The Hartree–Fock weight in cyanate, from energy moments

Cyanate, NCO⁻, is linear, in the order N–C–O along z. It has N–C = 1.19 Å and C–O = 1.23 Å. Ĥ is the Coulomb Hamiltonian of 16 electrons (6 more are frozen) in 11 orbitals: 4σ² 5σ² 6σ² 1π⁴ 7σ² 2π⁴ of Hartree–Fock (RHF) in aug-cc-pVDZ, and the lowest 3 of the 4 virtual combinations closest to the STO-3G space. Its rounded integrals define a finite-basis problem, not the continuum one. Energies are in mEh, with totals counted from E(RHF) = −167.236 Eh. The Fock levels are 4σ −1158 (68% on O), 5σ −945 (55% on N), 6σ −464 (80% on O), 1π −358 (54% on O), 7σ −314 (88% on N), 2π −159 (57% on N), 3π 598 (55% on C) and 8σ 806 (54% on C). Percentages are uncertified weights of orbitals on atoms and, below, of vectors in excitations i → a of the RHF determinant (only the largest are listed).

ψ is the lowest of 2377 ¹A₁ states (in C₂v), with energy E₀. Bound w = |⟨Φ|ψ⟩|², for the RHF determinant Φ, from its Lanczos coefficients a_k (diagonal) and b_k, which encode its energy moments, and a sharp floor under the second level. Bounds are rounded outwards. Widths are taken from the printed bounds; other table entries, intermediate steps and diagnostics use unrounded values.

As exceptions, (V/D)², the share of the variance and the share of the slack come from the printed numbers.

The second ¹A₁ level (92% 2π → 3π), rounded down, is β = 255. A verified Cholesky factorization of Ĥ − β plus a rank-one term proves that only ψ lies below it (this step needs the whole matrix, and is not timed below). So w is Φ's whole weight below 255. These are the heaviest excitations in ψ, each with the norm V and mean energy D of its part of ĤΦ, and the first-order weight (V/D)² (all uncertified):
excitation | coupling V | energy D | (V/D)² | weight in ψ
2π² → 3π² | 241 | 1287 | 0.035 | 0.030
1π² → 3π² | 174 | 1598 | 0.012 | 0.0096
7σ 2π → 3π 8σ | 135 | 1559 | 0.0075 | 0.0053
6σ 1π → 3π 8σ | 140 | 1835 | 0.0058 | 0.0052
5σ 2π → 3π 8σ | 134 | 2083 | 0.0041 | 0.0032

Their V² make up 70% of the variance, b₁² = 452.88². With a₁ = 0, Cantelli's inequality gives w ≥ 255²/(255² + 452.88²) ≈ 0.240. Next, a₂ = 2018.15, so the Ritz values are 1009.075 ∓ √(1009.075² + 452.88²) = −96.97 and 2115.12. As E₀ is below the first, averaging (Ĥ − 2115.12)² in Φ gives w ≤ (452.88² + 2115.12²)/2212.09² ≈ 0.957 (Gauss). For the other side, the pivots of the Lanczos matrix minus β start from d₁ = −255, with d₂ = 2018.15 − 255 + 452.88²/255 = 2567.5. Closing the chain with a* = β + b₂²/d₂ = 255 + 1004.69²/2567.5 = 648.1 makes β an eigenvalue, with the levels −199.7, 255 and 2611 (Gauss–Radau) and the lowest eigenvector (1, −0.4409, 0.5225). No spectrum with these moments has less weight below β (Chebyshev–Markov–Stieltjes), so w ≥ 1/(1 + 0.4409² + 0.5225²) ≈ 0.681.

Repeating this for 10 steps (56 ms to find a_k and b_k), the lowest levels also enclose E₀ (Lehmann, Ritz). The last column uses the uncertified w = 0.92676:
k | a_k | b_k | d_k | a* | E₀ ≥ | E₀ ≤ | w ≥ | w ≤ | width/(1 − w)
1 | 0 | 453 | −255 | −549 | −804.4 | 0 | 0.240 | 1 | 10
2 | 2018 | 1005 | 2567 | 648 | −199.7 | −96.9 | 0.681 | 0.957 | 3.8
3 | 3461 | 1705 | 2813 | 1288 | −136.2 | −111.0 | 0.846 | 0.940 | 1.3
4 | 4657 | 2322 | 3370 | 1856 | −122.5 | −114.4 | 0.897 | 0.933 | 0.49
5 | 5377 | 2630 | 3522 | 2219 | −118.6 | −115.5 | 0.914 | 0.930 | 0.22
6 | 5579 | 2549 | 3360 | 2190 | −117.3 | −116.0 | 0.9216 | 0.9283 | 0.091
7 | 5480 | 2744 | 3291 | 2543 | −116.75 | −116.25 | 0.9243 | 0.9276 | 0.045
8 | 6090 | 2501 | 3547 | 2019 | −116.53 | −116.34 | 0.9257 | 0.9272 | 0.020
9 | 4868 | 2265 | 2849 | 2056 | −116.452 | −116.379 | 0.92633 | 0.92692 | 0.0081
10 | 5127 | 2354 | 3072 | 2059 | −116.422 | −116.393 | 0.92657 | 0.92683 | 0.0035

At k = 3, 86% of the slack is in the lower bound, whose spectrum puts 0.11 at 255. The true second level has no weight, and the heaviest excited levels have 0.0038 at 537 (50% 1π → 3π), 0.0035 at 809 (69% 6σ → 8σ) and 0.0041 at 1357 (21% 1π 7σ → 3π 8σ), uncertified. Lowering β to 69 or −42 would leave w ≥ 0.670 or 0.250. Knowing E₀ = −116.40 would give Eckart's w ≥ 255/371.40 ≈ 0.686, and Gordon's w ≤ 1/(1 + (116.40/452.88)²) ≈ 0.939, and then [0.890, 0.931] at k = 2, [0.917, 0.929] at k = 3 and [0.9236, 0.9274] at k = 4.

Varying C–O, with new orbitals each time:
C–O | b₁ | a₂ | b₂ | β | w ≥ (Cantelli) | w at k = 2 | w later | heaviest excitation
1.10 Å | 454 | 2189 | 1060 | 290 | 0.290 | [0.722, 0.962] | [0.9349, 0.9373] at k = 7 | 2.9% 2π² → 3π²
1.23 Å | 453 | 2018 | 1005 | 255 | 0.240 | [0.681, 0.957] | [0.9243, 0.9276] at k = 7 | 3.0% 2π² → 3π²
1.40 Å | 445 | 1763 | 885 | 222 | 0.199 | [0.651, 0.947] | [0.9081, 0.9131] at k = 7 | 2.5% 2π² → 3π²
1.70 Å | 420 | 1467 | 735 | 184 | 0.161 | [0.627, 0.934] | [0.8814, 0.8859] at k = 8 | 1.8% 1π 2π → 3π²
2.00 Å | 395 | 1414 | 665 | 133 | 0.101 | [0.584, 0.937] | [0.8758, 0.8796] at k = 9 | 3.9% 2π² → 3π²

So w falls at each step from 1.10 Å to 2.00 Å.